The ⁶L terms of g¹¹ with Coulomb repulsion on a sphere: a test of Hund's first rule by pair counting

Eleven electrons occupy the 18 states of one l = 4 shell, without spin–orbit coupling. With n_λ the number of pairs of orbital angular momentum λ,
H = 100 n₀ + 17 n₁ + 20 n₂ − 7 n₃ − n₄ − 17 n₅ − 6 n₆ − 18 n₇ + 20 n₈,
scaled and rounded from Coulomb repulsion on a sphere's surface, less its monopole part. Bound E, the lowest of the five ⁶L terms, and compare it with the term that Hund's rules pick.

Bounds are rounded outwards (lower ones down, upper ones up), the certificate's collected terms down, and the distance to Hund's term up. Gaps and percentages come from the printed numbers.

Hund's term ⁸K occurs once and contains the determinant with m = 4, …, −4 up and m = 4, 3 down. That has n₀ = 2/9, n₁ = 11/3, n₂ = 10/9, n₃ = 77/9, n₄ = 2, n₅ = 121/9, n₆ = 26/9, n₇ = 58/3 and n₈ = 34/9, so E(⁸K) ≈ −473.44.

Minimizing ⟨H⟩ over mean n_λ ≥ 0, under conditions that every state obeys, bounds E from below. Of the 55 pairs, spin 5/2 makes Y = n₁ + n₃ + n₅ + n₇ = S(S + 1)/2 + 3·11·9/8 = 83/2 triplets. L = 8 fixes X = 2 n₁ + 6 n₂ + 12 n₃ + 20 n₄ + 30 n₅ + 42 n₆ + 56 n₇ + 72 n₈ at 72 + 11·9·20 = 2052. So E ≥ −795.8, at n₅ = 839/26, n₆ = 27/2 and n₇ = 120/13. The squares of the charge and spin multipoles of rank k ≤ 8 can't be negative: G_k = 11 + 2 Σ R_k n_λ ≥ 0 and G′_k = 33 + 2 (Σ_(λ odd) − 3 Σ_(λ even)) R_k n_λ ≥ 0, with the 6j symbol R_k = 9(−1)^λ{4 4 λ; 4 4 k}. The seven holes form pairs too. In a channel of w = 2λ + 1 (singlet) or 3(2λ + 1) (triplet) states, reordering the operators counts h_λ = n_λ + w(1 − 2·11/18) ≥ 0 of them, so n₀ ≥ 2/9, n₁ ≥ 2, n₂ ≥ 10/9, n₃ ≥ 14/3, n₄ ≥ 2, n₅ ≥ 22/3, n₆ ≥ 26/9, n₇ ≥ 10 and n₈ ≥ 34/9. With v particles unpaired (the seniority), the quasi-spin Casimir gives n₀ = (11 − v)(9 − v)/36. The levels divide into 1 with v = 5 and 4 with v = 7, so n₀ ≤ 2/3.

Each step imposes the violated condition that raises the bound most. Only the closest runners-up are named, and bounds come from the unrounded minima.
1. G₂ = 11 + (1540 n₀ + 1309 n₁ + 883 n₂ + 334 n₃ − 230 n₄ − 665 n₅ − 791 n₆ − 392 n₇ + 784 n₈)/770 is −35.4 there. Imposing G₂ ≥ 0 gives E ≥ −589.5, at n₃ = 122/9, n₄ ≈ 12.45, n₇ = 503/18 and n₈ ≈ 1.05. In its place, n₈ ≥ 34/9 would give −693.2, n₁ ≥ 2 would give −729.9 and G′₆ (which was −12) would give −739.8.
2. G₄ = 11 + (2002 n₀ + 1001 n₁ − 299 n₂ − 949 n₃ − 467 n₄ + 581 n₅ + 721 n₆ − 784 n₇ + 196 n₈)/1001 is −29.3 there. Imposing G₄ ≥ 0 gives E ≥ −480.6, at n₁ ≈ 6.69, n₃ ≈ 10.19, n₅ ≈ 1.12, n₆ = 27/2 and n₇ ≈ 23.49. In its place, n₅ ≥ 22/3 would give −536.3, n₈ ≥ 34/9 would give −536.7 and G′₇ (which was −11) would give −563.3.
3. Imposing n₀ ≥ 2/9 gives E ≥ −466.7, at n₀ = 2/9, n₁ ≈ 6.40, n₃ ≈ 10.24, n₅ ≈ 1.30, n₆ = 239/18 and n₇ ≈ 23.57. In its place, G₃ (which was −21) would give −472.5.
4. Imposing n₈ ≥ 34/9 gives E ≥ −458.6, at n₀ = 2/9, n₁ = 131/50, n₃ ≈ 13.44, n₅ ≈ 8.08, n₆ = 19/2, n₇ ≈ 17.36 and n₈ = 34/9. In its place, G₃ (which was −21) would give −458.6.
5. Imposing n₂ ≥ 10/9 gives E ≥ −455.4, at n₀ = 2/9, n₁ ≈ 2.21, n₂ = 10/9, n₃ ≈ 12.31, n₅ ≈ 9.31, n₆ = 151/18, n₇ ≈ 17.67 and n₈ = 34/9. In its place, G′₄ (which was −10) would give −456.9.
6. Imposing n₄ ≥ 2 gives E ≥ −453.8, at n₀ = 2/9, n₁ ≈ 2.58, n₂ = 10/9, n₃ ≈ 10.26, n₄ = 2, n₅ ≈ 10.31, n₆ = 115/18, n₇ ≈ 18.35 and n₈ = 34/9. In its place, G₇ (which was −2.5) would give −454.2.
Now all 25 hold. For a certificate, subtract the conditions with rounded multipliers, collect terms, and give all 55 pairs the lowest coefficient:
H ≥ H − 12.648 G₂ − 4.1276 G₄ − 62.664 h₀ − 2.1282 h₈ − 2.9099 h₂ − 0.8063 h₄ + 12.426 (Y − 83/2) − 0.0055556 (X − 2052)
≥ −662.000 + 3.784 n₀ + 3.785 n₁ + 3.785 n₂ + 3.786 n₃ + 3.786 n₄ + 3.786 n₅ + 3.786 n₆ + 3.786 n₇ + 3.785 n₈
≥ −662.000 + 55·3.784 ≥ −453.9. The unrounded certificate, which isn't printed, proves the stronger −453.8.

The best ⁶L vector in 16 determinants, with n_λ ≈ 0.26, 3.32, 1.49, 7.72, 2.93, 12.42, 4.41, 18.05, 4.40, gives E ≤ −418.8. Its excess of 35.1 over −453.9 comes from the certificate's terms (multiplier times value in the unrounded state), led by 12.648·1.38 for G₂ (50%), 4.1276·2.83 for G₄ (33%), 62.664·0.0405 for h₀ (7%), 2.1282·0.620 for h₈ (4%) and 2.9099·0.381 for h₂ (3%). The linear program (4 ms) leaves a gap of 64% of 54.7, that vector's distance to ⁸K. For O cubic in the fermion operators, O†O + OO† ≥ 0 has no three-body part. These T1 and T2 conditions (0.1 s) raise the bound to −439.7 (gap 38%).
So 33.7 ≤ E − E(⁸K) ≤ 54.7, with the lower bound from the run with T1 and T2, whose own certificate isn't printed. The ⁶L terms obey Hund's first rule, as is proved from step 3 on.

Lower and upper bounds on the lowest term of each of these types, measured from ⁸K:
term | how many | linear program | + T1, T2 | at most
⁶G | 7 | 19.8 | 36.1 | 57.1
⁶H | 7 | 19.7 | 35.0 | 50.1
⁶I | 7 | 19.5 | 33.7 | 53.5
⁶K | 6 | 19.5 | 33.1 | 58.3
⁶L | 5 | 19.6 | 33.7 | 54.7
⁶M | 4 | 19.7 | 34.7 | 55.7
⁶N | 3 | 20.3 | 35.7 | 60.6
⁶O | 2 | 20.9 | 36.9 | 61.5
⁶Q | 1 | 21.7 | 38.2 | 62.5